One electron on the bare nuclei of C₅H₆O₂ (SMILES O=CC1(C=O)CC1)

The 13 nuclei of C₅H₆O₂ are fixed by this idealized Z-matrix, in bohr and degrees:
O1
C2 O1 2.31
C3 C2 2.81 O1 120.8
C4 C3 2.81 C2 115.4 O1 −84
O5 C4 2.31 C3 120.8 C2 −84
C6 C3 2.88 C2 117.7 O1 130
C7 C6 2.83 C3 60.5 C2 −107
H8 C2 2.08 O1 122.5 C3 −179
H9 C4 2.08 C3 116.7 C2 95
H10 C6 2.05 C3 118.1 C7 −108
H11 C6 2.05 C3 118.8 C7 108
H12 C7 2.05 C3 118.1 C6 −108
H13 C7 2.05 C3 118.8 C6 108
One nonrelativistic electron in ℝ³ has H = −½Δ − Σ Zᵢ/rᵢ in atomic units. We enclose the deepest levels of this ion, C₅H₆O₂⁵¹⁺.

Bounds are rounded outwards (lower ones down, upper ones up). Percentages come from the printed numbers.

Near a nucleus Z, the other 12 attract by Φ + U₁ + U₂ + …, where the multipole Uₗ has the angular mean square (Mₗrˡ)²/(2l+1), so M₁ is the field. Its 1s level should be near e = −Z²/2 − Φ. Distances are shown rounded, but all sums use them unrounded.
O1: Φ = 6/2.31 + 6/4.46 + 6/6.03 + 8/7.63 + 6/6.74 + 6/5.84 + 1/3.85 + 1/6.53 + 1/8.53 + 1/7.12 + 1/5.61 + 1/7.35 ≈ 8.890, so e ≈ −40.890. The fields, 1.1 from C2, 0.30 from C3, 0.18 from C7, 0.17 from C4 and 8 more, combine to M₁ = 2.01; M₂ = 0.574 and M₃ = 0.214.
C2: Φ = 8/2.31 + 6/2.81 + 6/4.75 + 8/6.03 + 6/4.87 + 6/4.86 + 1/2.08 + 1/5.93 + 2×1/6.59 + 1/5.22 + 1/5.19 ≈ 11.992, so e ≈ −29.992. The fields, 1.5 from O1, 0.76 from C3, 0.27 from C4, 0.25 from C7 and 8 more, combine to M₁ = 1.30; M₂ = 0.690 and M₃ = 0.376.
C3: Φ = 2×8/4.46 + 2×6/2.81 + 2×6/2.88 + 2×1/4.18 + 2×1/4.25 + 2×1/4.26 ≈ 13.446, so e ≈ −31.446. The fields, 0.76 from C2, 0.76 from C4, 0.72 from C7, 0.72 from C6 and 8 more, combine to M₁ = 0.142; M₂ = 0.405 and M₃ = 0.283.
C4: Φ = 8/6.03 + 6/4.75 + 6/2.81 + 8/2.31 + 6/4.87 + 6/4.88 + 1/5.94 + 1/2.08 + 1/5.19 + 2×1/6.59 + 1/5.23 ≈ 11.988, so e ≈ −29.988. The fields, 1.5 from O5, 0.76 from C3, 0.27 from C2, 0.25 from C6 and 8 more, combine to M₁ = 1.30; M₂ = 0.689 and M₃ = 0.376.
O5: Φ = 8/7.63 + 6/6.03 + 6/4.46 + 6/2.31 + 6/5.84 + 6/6.74 + 1/6.53 + 1/3.85 + 1/5.61 + 1/7.34 + 1/8.53 + 1/7.13 ≈ 8.890, so e ≈ −40.890. The fields, 1.1 from C4, 0.30 from C3, 0.18 from C6, 0.17 from C2 and 8 more, combine to M₁ = 2.00; M₂ = 0.574 and M₃ = 0.214.
C6: Φ = 8/6.74 + 2×6/4.87 + 6/2.88 + 8/5.84 + 6/2.83 + 1/5.46 + 1/6.35 + 2×1/2.05 + 1/4.20 + 1/4.21 ≈ 11.018, so e ≈ −29.018. The fields, 0.75 from C7, 0.72 from C3, 0.25 from C4, 0.25 from C2 and 8 more, combine to M₁ = 1.75; M₂ = 0.339 and M₃ = 0.190.
C7: Φ = 8/5.84 + 6/4.86 + 6/2.88 + 6/4.88 + 8/6.74 + 6/2.83 + 1/6.34 + 1/5.48 + 1/4.20 + 1/4.21 + 2×1/2.05 ≈ 11.019, so e ≈ −29.019. The fields, 0.75 from C6, 0.72 from C3, 0.25 from C2, 0.25 from C4 and 8 more, combine to M₁ = 1.75; M₂ = 0.340 and M₃ = 0.190.

Cutting space into disjoint balls and their exterior, with Neumann conditions, lowers every level. For a nucleus alone in a ball of radius d, the slopes of hydrogen's regular s and p solutions at Zd give floors, in units of Z²: O (d = 1) has its first two levels above −0.501×64 and −0.159×64; C (d = 0.9) has its first two levels above −0.504×36 and −0.183×36; H (d = 0.6) has no level under −2.557. In C3's ball the others attract by at most Σ Z/(distance − 0.9) ≈ 2×8/3.56 + 2×6/1.91 + 2×6/1.98 + 2×1/3.28 + 2×1/3.35 + 2×1/3.36, which rounds up to 18.7. The exterior's potential is harmonic, so it is lowest on some ball's surface. For each ball, here are that attraction, the floors under its first two levels, and the floor under the potential on its surface.
ball | others | first | second | surface
O1, O5 | 12.3 | −44.4 | −22.5 | −20.3
C2, C4 | 16.9 | −35.1 | −23.5 | −23.6
C3 | 18.7 | −36.9 | −25.3 | −25.4
C6, C7 | 15.0 | −33.2 | −21.6 | −21.7
H8 (the worst H) | 13.8 | −16.4 | – | −15.5
So at most 7 levels lie under ρ = −25.4, set by C3's surface, and the ground energy is at least −44.4, against −1352 for the united atom.

With that count, Temple's lower bound lies about σ²/(−25.4 − e) under the energy of a trial function with variance σ². A plain 1s has σ² ≈ M₁²/Z² + 9M₂²/2Z⁴ + 45M₃²/Z⁶. The factor 1 + Σ Uₗ(1/(lZ²) + r/((l+1)Z)), over l ≤ L, cancels those multipoles and gains about 9M₁²/4Z⁴ + 15M₂²/2Z⁶ + 525M₃²/8Z⁸.
O1: σ² ≈ 2.01²/64 + 0.574²/910 + 0.214²/5825 ≈ 0.063, and with every remainder bounded it is at most 0.064, costing 0.064/15.5 = 0.0041. Polarizing gains 0.0022 + 9.4×10⁻⁶ + 1.8×10⁻⁷, and leaves σ² ≤ 0.00056, 5.1×10⁻⁵, 4.0×10⁻⁵ for L = 1, 2, 3.
C2: σ² ≈ 1.30²/36 + 0.690²/288 + 0.376²/1037 ≈ 0.049, and with every remainder bounded it is at most 0.050, costing 0.050/4.59 = 0.011. Polarizing gains 0.0029 + 7.7×10⁻⁵ + 5.5×10⁻⁶, and leaves σ² ≤ 0.0020, 0.00030, 0.00012 for L = 1, 2, 3.
C3: σ² ≈ 0.142²/36 + 0.405²/288 + 0.283²/1037 ≈ 0.0012, and with every remainder bounded it is at most 0.0013, costing 0.0013/6.05 = 0.00021. Polarizing gains 3.5×10⁻⁵ + 2.6×10⁻⁵ + 3.1×10⁻⁶, and leaves σ² ≤ 0.00068, 8.8×10⁻⁵, 2.3×10⁻⁶ for L = 1, 2, 3.
C4: σ² ≈ 1.30²/36 + 0.689²/288 + 0.376²/1037 ≈ 0.049, and with every remainder bounded it is at most 0.050, costing 0.050/4.59 = 0.011. Polarizing gains 0.0029 + 7.6×10⁻⁵ + 5.5×10⁻⁶, and leaves σ² ≤ 0.0020, 0.00031, 0.00012 for L = 1, 2, 3.
O5: σ² ≈ 2.00²/64 + 0.574²/910 + 0.214²/5825 ≈ 0.063, and with every remainder bounded it is at most 0.064, costing 0.064/15.5 = 0.0041. Polarizing gains 0.0022 + 9.4×10⁻⁶ + 1.8×10⁻⁷, and leaves σ² ≤ 0.00056, 5.1×10⁻⁵, 4.0×10⁻⁵ for L = 1, 2, 3.
C6: σ² ≈ 1.75²/36 + 0.339²/288 + 0.190²/1037 ≈ 0.086, and with every remainder bounded it is at most 0.086, costing 0.086/3.62 = 0.024. Polarizing gains 0.0053 + 1.8×10⁻⁵ + 1.4×10⁻⁶, and leaves σ² ≤ 0.0011, 0.00030, 0.00025 for L = 1, 2, 3.
C7: σ² ≈ 1.75²/36 + 0.340²/288 + 0.190²/1037 ≈ 0.086, and with every remainder bounded it is at most 0.086, costing 0.086/3.62 = 0.024. Polarizing gains 0.0053 + 1.9×10⁻⁵ + 1.4×10⁻⁶, and leaves σ² ≤ 0.0011, 0.00030, 0.00025 for L = 1, 2, 3.

Lehmann's method treats the 7 functions together: if (H−λ)(H−ρ) is negative on the span of m of them, m levels lie between λ and ρ. Terms between sites are bounded by Cauchy–Schwarz. This and Ritz's upper bounds take 1.2 s of interval arithmetic. The table has each level's enclosure without polarization, its widths before rounding as L grows, and the best enclosure.
level | near | L=0 | widths at L=1, 2, 3 | best | width/Φ
1 | O5 | [−40.8942, −40.8900] | 4×10⁻⁵, 3×10⁻⁶, 2×10⁻⁶ | [−40.892264, −40.892261] | 3×10⁻⁵%
2 | O1 | [−40.8942, −40.8900] | 4×10⁻⁵, 3×10⁻⁶, 2×10⁻⁶ | [−40.892242, −40.892238] | 4×10⁻⁵%
3 | C3 | [−31.44652, −31.44630] | 0.0001, 1×10⁻⁵, 5×10⁻⁷ | [−31.4463714, −31.4463708] | 4×10⁻⁶%
4 | C2 | [−30.003, −29.991] | 0.0004, 6×10⁻⁵, 2×10⁻⁵ | [−29.99498, −29.99494] | 0.0003%
5 | C4 | [−29.999, −29.987] | 0.0004, 6×10⁻⁵, 2×10⁻⁵ | [−29.99067, −29.99064] | 0.0003%
6 | C7 | [−29.043, −29.018] | 0.0006, 0.0004, 0.0004 | [−29.0246, −29.0241] | 0.005%
7 | C6 | [−29.042, −29.017] | 0.0006, 0.0004, 0.0004 | [−29.0234, −29.0229] | 0.005%

Only the rounding of the Z-matrix makes Φ differ within {O1, O5}, {C2, C4} and {C6, C7}, which symmetry would make equivalent. The C levels spread over at least 2.42, from C3 up to C6. To more digits C7's e is in [−29.0187606, −29.0187605], so level 6 lies between 0.00533 and 0.00584 below it. The balls' −44.4 was 8.6% too low.